Frustrating spins 1 on a ring of 6 with one edge capped

All 7 sites have spin s = 1. H = Σ J Sᵢ·Sⱼ over 8 bonds:
J = 2 on 3–4, 4–5
J = 1 on 1–6, 1–7, 2–3, 2–7
J = x on 1–2, 5–6
As x rises from 0, bound the first point x* at which the ground state's total spin changes.

Bounds are rounded outwards (lower ones down, upper ones up), and the intercepts and slopes of the states' lines are rounded up. Percentages come from the printed bounds.

Write H = A + xB. For x ≤ 0, Lieb–Mattis applies to the sublattices {1,2,4} and {3,5,6,7}, of spins 3×1 = 3 and 4×1 = 4, so S = 1. Let E be the lowest energy with S = 1, and F that of the other 7 sectors. Certified diagonalization (<0.1 s) gives, at x = 0:
S | multiplets | energy ≥ | slope ⟨B⟩ ≤
0 | 36 | −11.184 | −0.487
1 | 91 | −11.574 | 1.322
2 | 105 | −10.368 | 1.497
3 | 84 | −8.550 | 1.661
4 | 49 | −5.982 | 1.725
The 3 sectors left out have energy ≥ −2.520.

Split B into solvable pieces:
  S₁·S₂ ≥ −1×(1 + 1) = −2
  S₅·S₆ ≥ −1×(1 + 1) = −2
So B ≥ −2 − 2 = −4. By Weyl, F ≥ −11.184 − 4x while E's state at x = 0 gives E ≤ −11.573 + 1.322x, so x* ≥ 0.389/5.322 ≥ 0.0730.

E and F are concave, so they lie above their chords and below their states' lines ⟨A⟩ + x⟨B⟩. The spin holds while one of E's lines is under F's chords, and has changed once one of F's lines is under E's chords. A coarse scan first finds the spin changed at x = 0.5, so start there.
x = 0.5: E ≥ −11.187 with line −11.113 − 0.145x, and F ≥ −11.558 (S = 0) with line −11.035 − 1.043x.
  −11.573 + 1.322x minus F's chord is −0.389 at 0 and 0.646 at 0.5, so x* ≥ 0.5×0.389/1.035 ≥ 0.18.
  −11.035 − 1.043x minus E's chord is 0.539 at 0 and −0.3695 at 0.5, so x* ≤ 0.5×0.539/0.9085 ≤ 0.30.
x = 0.25: E ≥ −11.293 with line −11.509 + 0.871x, and F ≥ −11.336 (S = 0) with line −11.15 − 0.739x.
  −11.509 + 0.871x minus F's chord is −0.325 at 0 and 0.04475 at 0.25, so x* ≥ 0.25×0.325/0.36975 ≥ 0.2197.
  −11.15 − 0.739x minus E's chord is 0.424 at 0 and −0.04175 at 0.25, so x* ≤ 0.25×0.424/0.46575 ≤ 0.2276.
x = 0.225: E ≥ −11.3147 with line −11.5249 + 0.9345x, and F ≥ −11.3175 (S = 0) with line −11.1572 − 0.7121x.
  −11.5249 + 0.9345x minus F's chord is −0.3409 at 0 and 0.0028625 at 0.225, so x* ≥ 0.225×0.3409/0.3437625 ≥ 0.2231.
  −11.1572 − 0.7121x minus E's chord is 0.4168 at 0 and −0.0027225 at 0.225, so x* ≤ 0.225×0.4168/0.4195225 ≤ 0.2236.

So 0.2231 ≤ x* ≤ 0.2236. The width is 0.22% of the lower end, and Weyl's bound reached 33% of that end. To first order in x, S = 0 would cross at (−11.184 + 11.574)/(1.322 + 0.487) ≈ 0.216. Classical spins start to cant near 0.167. Further diagonalization finds a ground state with S = 0 at x = 0.224, 0.5, 1 and 1.5; S = 1 at x = 2, 3, 5 and 10.